Weighted clusters for a compass–Γ-type model on the triangle-decorated tungsten carbide net, K = (1, 1, 1), Γ = 0.2

Spins 1/2 with Pauli matrices σ = (X, Y, Z) sit on the infinite tungsten carbide net with an extra site joined to both ends of every bond. Its 3D cell has eight sites (A1, A2, B1 to B6), and A2(−1,0,0) is A2 shifted by (−1,0,0) cells. Each cell's 18 bonds form three symmetry classes:
class 1, K₁ = 1: x-bonds A1–A2, A1–A2(−1,0,0), A1–A2(0,1,0); y-bonds A1–A2(0,0,1), A1–A2(−1,0,1), A1–A2(0,1,1) (original bonds, making a connected net)
class 2, K₂ = 1: z-bonds A1–B1, A1–B5(−1,0,0), A1–B6(0,1,0), A2–B2(0,0,−1), A2–B3, A2–B4 (making three-arm stars)
class 3, K₃ = 1: x-bonds A2–B1, A2–B5, A2–B6; y-bonds A1–B2, A1–B3(−1,0,1), A1–B4(0,1,1) (making three-arm stars)
H = Σ K σᵞᵢσᵞⱼ + Γ Σ (σᵅᵢσᵝⱼ + σᵝᵢσᵅⱼ) counts each bond once, with Γ = 0.2. Here γ is the bond's own axis, and α and β are the other two. Bound the ground-state energy per site, e.

Bounds are rounded outwards (lower ones down, upper ones up). Unless stated otherwise, gaps and percentages come from the printed numbers.

Let k₁, k₂, k₃ be the means of ⟨σᵞσᵞ⟩ over each class and g₁, g₂, g₃ those of ⟨σᵅσᵝ + σᵝσᵅ⟩ over each class. Then e = 0.75 k₁ + 0.75 k₂ + 0.75 k₃ + 0.15 g₁ + 0.15 g₂ + 0.15 g₃. A symmetry that permutes the bonds' axes permutes X, Y and Z with them, by a rotation that includes time reversal if the permutation is odd. One bond is diagonal in Bell states, with levels −1, −1, 0.6, 1.4. Term by term, e ≥ −(9/4) × 1 = −2.2500.

Any state bounds e from above. These repeat a unit along the given cell vectors, perhaps with commuting or disjoint gates on top, so that interval arithmetic can evaluate them on the infinite lattice.
optimized unit | repeated by | e ≤
eight unentangled spins | (1,0,0) (0,1,0) (0,0,1) | −1.1255
eight spins with 18 commuting gates exp(−iθSᶻSᶻ), one a bond, in local axes | (1,0,0) (0,1,0) (0,0,1) | −1.1674
one 16-site cluster | (1,2,0) (1,0,0) (0,0,1) | −1.1529
one 16-site cluster joined by three 4-site gates | (1,2,0) (1,0,0) (0,0,1) | −1.1705

For Anderson's cluster bound, spread one cell's total couplings, 6 for k₁, 6 for k₂, 6 for k₃, 1.2 for g₁, 1.2 for g₂ and 1.2 for g₃, over the matching terms in a cluster, to make an operator W. Averaged over its symmetry copies, ⟨W⟩ = 8e in the ground state, so e ≥ λ/8 for its lowest eigenvalue λ. The weights can be tuned, and other terms added with weights that cancel over equivalent places, since neither changes that average. These are five of 38 clusters tried with tuned weights, each the best trade-off of bound and simplicity in its size range, except IV, picked as a weaker contrast:
I, A1 with four of its twelve neighbours: A1, B1, A2, B2, A2(0,0,1)
II, a class-3 bond with five of its eleven neighbours: A2, B1, A1, B3, B4, A1(1,0,−1), A1(0,−1,−1)
III, B1 with its two neighbours and five further sites: B1, A1, A2, B2(0,0,−1), A1(0,0,−1), B2, A2(−1,0,0), A2(0,1,0)
IV, A1 with six of its twelve neighbours and one further site: A1, A2, A2(−1,0,0), A2(0,1,0), A1(0,0,−1), B1, B5(−1,0,0), B6(0,1,0)
V, B1 with its two neighbours and eight further sites: B1, A1, A2, B2(0,0,−1), A1(0,0,−1), B2, A2(0,0,1), A2(−1,0,0), A2(0,1,0), B5(−1,0,0), B6(0,1,0)

The table has certified lower bounds on e, with the number of free weights in brackets. The gap is from a row's best bound to the best trial state's energy, relative to that energy's magnitude, 1.1705.
cluster | sites | bonds by class | equal weights | tuned weights | added pair terms | added four-site terms | gap | seconds
I | 5 | 2+2+2 | −1.5201 | −1.3856 (6) | −1.3463 (30) | none free | 15% | 0.4
II | 7 | 3+3+3 | −1.4937 | −1.3374 (6) | −1.2699 (30) | not run | 8.5% | 0.7
III | 8 | 6+2+3 | −1.4267 | −1.3335 (12) | −1.2779 (87) | not run | 9.2% | 7
IV | 8 | 6+3+3 | −1.4545 | −1.4379 (2) | −1.4272 (10) | not run | 22% | 0.4
V | 11 | 7+5+5 | −1.3739 | −1.2640 (20) | not run | not run | 8.0% | 11
On V, tuned weights close 54% of the gap from −1.3739. The 7 sites of II beat the 8 of IV by 0.1573.

Number the sites of III from 1 to 8. Each row's terms share its weight evenly.
for | terms | equal weight | mean in a ground state of that W | tuned weight
k₁ | 2–3 | 1 | −0.365 | 1.4
k₁ | 2–7, 2–8 | 2 | −0.284 | 2.4
k₁ | 3–5 | 1 | −0.420 | 1.7
k₁ | 5–7, 5–8 | 2 | −0.920 | 0.5
k₂ | 1–2 | 3 | −0.585 | 4.1
k₂ | 3–4 | 3 | −0.541 | 1.9
k₃ | 1–3 | 2 | −0.646 | 2.5
k₃ | 2–6 | 2 | −0.617 | 3.3
k₃ | 4–5 | 2 | −0.819 | 0.2
g₁ | 2–3 | 0.2 | −0.262 | 0.3
g₁ | 2–7, 2–8 | 0.4 | −0.299 | 0.6
g₁ | 3–5 | 0.2 | −0.065 | 0.3
g₁ | 5–7, 5–8 | 0.4 | −0.035 | 0
g₂ | 1–2 | 0.6 | −0.315 | 0.8
g₂ | 3–4 | 0.6 | −0.371 | 0.4
g₃ | 1–3 | 0.4 | 0.036 | 0.7
g₃ | 2–6 | 0.4 | −0.178 | 0.4
g₃ | 4–5 | 0.4 | −0.029 | 0.1
Equal weights let k₁ be −0.920 on 5–7 but −0.284 on the equivalent 2–7. Tuning gives these two terms the weights 0.25 and 1.2, and both means become −0.465 in a mixture of the tuned W's lowest states. With these rounded weights, interval Cholesky factorization proves W ≥ −10.6714, so e ≥ −1.3340. The table's −1.3335 comes from a separate certificate, with the weights tuned to seven decimals.

That optimum still tells apart operators that the lattice makes equivalent. Added terms equalize the sets (a), (b) and (c) in turn, each the best of up to four tried, using six of the 75 further free weights.
set | added terms | mean just before its turn | weight
(a) | X₁Y₃ | 0.257 | −0.19
(a) | X₂Y₆ | 0.455 | 0.5
(a) | Y₄X₅ | −0.051 | −0.31
(b) | Y₁Z₃ | −0.255 | −0.12
(b) | Z₂X₆ | 0.319 | 0.13
(b) | X₄Z₅ | −0.349 | −0.01
(c) | Z₁X₃ | 0.099 | 0.09
(c) | Y₂Z₆ | 0.018 | −0.21
(c) | Z₄Y₅ | 0.395 | 0.12
The 18 earlier weights are now 1.73, 2.26, 1.63, 0.38, 4.1, 1.9, 2.37, 3.28, 0.35, 0.55, 0.38, 0.26, 0.01, 0.99, 0.21, 0.71, 0.36, 0.13. With this rounding, W ≥ −10.4969, so e ≥ −1.3122, a gain of 0.0218. With unrounded weights, the three steps bring 57%, 26% and 17% of the gain. The table's −1.2779 comes from a separate certificate, with all 87 free weights tuned to seven decimals.

The best lower bound is the table's entry for V with tuned weights, whose certificate isn't printed. So −1.2640 ≤ e ≤ −1.1705, which is 0.0450 to 0.1385 below the unentangled state's −1.1255.
uncertified mean | optimum of cluster V | best trial state | difference × coefficient in e
k₁ | −0.4662 | −0.3957 | 0.0529
k₂ | −0.4108 | −0.1795 | 0.1735
k₃ | −0.6600 | −0.7989 | −0.1042
g₁ | −0.1779 | −0.0602 | 0.0177
g₂ | −0.4559 | −0.7524 | −0.0445
g₃ | −0.1077 | −0.1204 | −0.0019
The last column adds up to 0.0935, which is cluster V's gap.

Retuning cluster III, without added terms, at other values of Γ gives these bounds, beside some of its uncertified means:
Γ | e ≥ | g₁ | g₂ | g₃
−0.4 | −1.4679 | 0.34 | 0.52 | 0.15
−0.2 | −1.3335 | 0.27 | 0.39 | 0.12
0 | −1.2413 | 0.001 | 0.001 | 0.0004
0.4 | −1.4679 | −0.34 | −0.52 | −0.15
0.6 | −1.6355 | −0.40 | −0.64 | −0.19
1 | −2.0832 | −0.51 | −0.91 | −0.37
Used as a trial state at another Γ, the original ground state has energy e + (0.75 g₁ + 0.75 g₂ + 0.75 g₃)(Γ − 0.2), which can't be below that row's bound. Since e ≤ −1.1705, Γ = 1 gives 0.75 g₁ + 0.75 g₂ + 0.75 g₃ ≥ (−2.0832 + 1.1705)/0.8 ≥ −1.141 and Γ = 0 gives 0.75 g₁ + 0.75 g₂ + 0.75 g₃ ≤ (−1.2413 + 1.1705)/(−0.2) ≤ 0.354.